The spin of seven strongly repelling electrons on an eight-dot piece of the triangular lattice

The dots, with one orbital each, lie on a triangular grid:

   1
 2   3   4
       5   6   7
             8

The 11 nearest-neighbour bonds are 1–2–…–8, 1–3, 3–5, 4–6 and 6–8. The Hamiltonian is H = −t Σ hᵢⱼ + U Σ nᵢ↑nᵢ↓, where hᵢⱼ = Σσ (c†ᵢσ cⱼσ + h.c.) hops along a bond. Here t = 1, so energies are in units of t.

This finite Hubbard model holds seven electrons, and E(S) is its lowest energy with total spin S. Which spin does the ground state have at large U, and from which U on can that be proved?

Each U that suffices for the proof is rounded up, as are bounds marked ≤. Ratios come from the printed numbers.

The one-electron levels are −3, −2, −1, 1 (four times) and 2. The fully polarized state fills the lowest seven, for an energy of −2.0000 at any U. There is one hole, and the product of the matrix elements −t is negative around the loop through dots 1, 2 and 3, so Nagaoka's sign condition fails. Let T be the hopping, P project on states with no doubly occupied dot, and Q = 1 − P. At U = ∞ only PTP is left.

S | multiplets in P | in Q | lowest of T | lowest of PTP
1/2 | 112 | 2240 | −11.0000 | −2.7913
3/2 | 112 | 1232 | −9.0000 | −2.7014
5/2 | 48 | 168 | −6.0000 | −2.5289
7/2 | 8 | 0 | −2.0000 | −2.0000

The doublet wins at U = ∞, and since that state feels no repulsion, its energy E* ≈ −2.7913 is an upper bound at every U. For another spin, let γ be the height of PTP above E*, and κ the depth of T below E*, so that Q(H − E*)Q ≥ U − κ. With B = QTP, the Schur complement shows that this spin lies above E* once U > κ + ‖B(PTP − E*)⁻¹B†‖, and more crudely once U > κ + ‖B‖²/γ. For S = 3/2 the crude value is about 6.2087 + 20.76/0.0899. Keeping all of QHQ gives the exact U at which the spin passes E*. Each value is rounded up and verified (2.2 s in all), and covers every larger U. S = 7/2 has no states in Q, and stays above E*.

S | κ | γ | ‖B‖² | U that suffices: crude | with the resolvent | with all of QHQ
3/2 | 6.2087 | 0.0899 | 20.76 | 238 | 200 | 193
5/2 | 3.2087 | 0.2624 | 12.94 | 52.6 | 47.5 | 42.7

So the ground state is a doublet for every U ≥ 193. The crude test asks for 1.23 times that, and the resolvent for 1.04 times. The doublet's own energy is lower at finite U, and an upper bound found at one U holds for all smaller U. Using it in place of E* extends the proof a step at a time.

from U | E(1/2) ≤ | first other spin to reach it | proved down to U
193 | −2.9125 | 3/2 | 81.4
81.4 | −3.0772 | 3/2 | 45.3
45.3 | −3.3005 | 3/2 | 28
28 | −3.6042 | 3/2 | 18.1
18.1 | −4.0221 | 3/2 | 11.9
11.9 | −4.5973 | 3/2 | 7.67
7.67 | −5.4143 | 3/2 | 4.76
4.76 | −6.5151 | 3/2 | 2.75

Together these prove S = 1/2 for all U ≥ 2.75, where we stop. Uncertified values of E(S) − E*, for the spins that depend on U, are:

U | S = 1/2 | S = 3/2 | S = 5/2
5 | −3.604 | −2.525 | −1.346
10 | −2.103 | −1.436 | −0.717
20 | −1.121 | −0.731 | −0.274
50 | −0.462 | −0.251 | 0.038
100 | −0.233 | −0.082 | 0.149
200 | −0.117 | 0.003 | 0.205
500 | −0.047 | 0.055 | 0.239

Other electron numbers N < 8 go the same way.

N | E* | other S | κ | γ | ‖B‖² | U with the resolvent | with all of QHQ
2 | −5.1385 (S = 0) | 1 | −0.1385 | 0.1385 | 0.00 | 0 | 0
3 | −6.3170 (S = 1/2) | 3/2 | −0.3170 | 0.3170 | 0.00 | 0 | 0
4 | −6.5254 (S = 0) | 1 | 2.4746 | 0.1536 | 14.01 | 83.6 | 78.3
4 | the same | 2 | −1.5254 | 1.5254 | 0.00 | 0 | 0
5 | −5.9985 (S = 1/2) | 3/2 | 2.0015 | 0.7123 | 13.77 | 19.2 | 14.1
5 | the same | 5/2 | −1.9985 | 1.9985 | 0.00 | 0 | 0
6 | −5.0461 (S = 0) | 1 | 4.9539 | 0.3932 | 21.64 | 53.7 | 46.7
6 | the same | 2 | 1.9539 | 0.9086 | 13.49 | 15.1 | 10.1
6 | the same | 3 | −2.0461 | 2.0461 | 0.00 | 0 | 0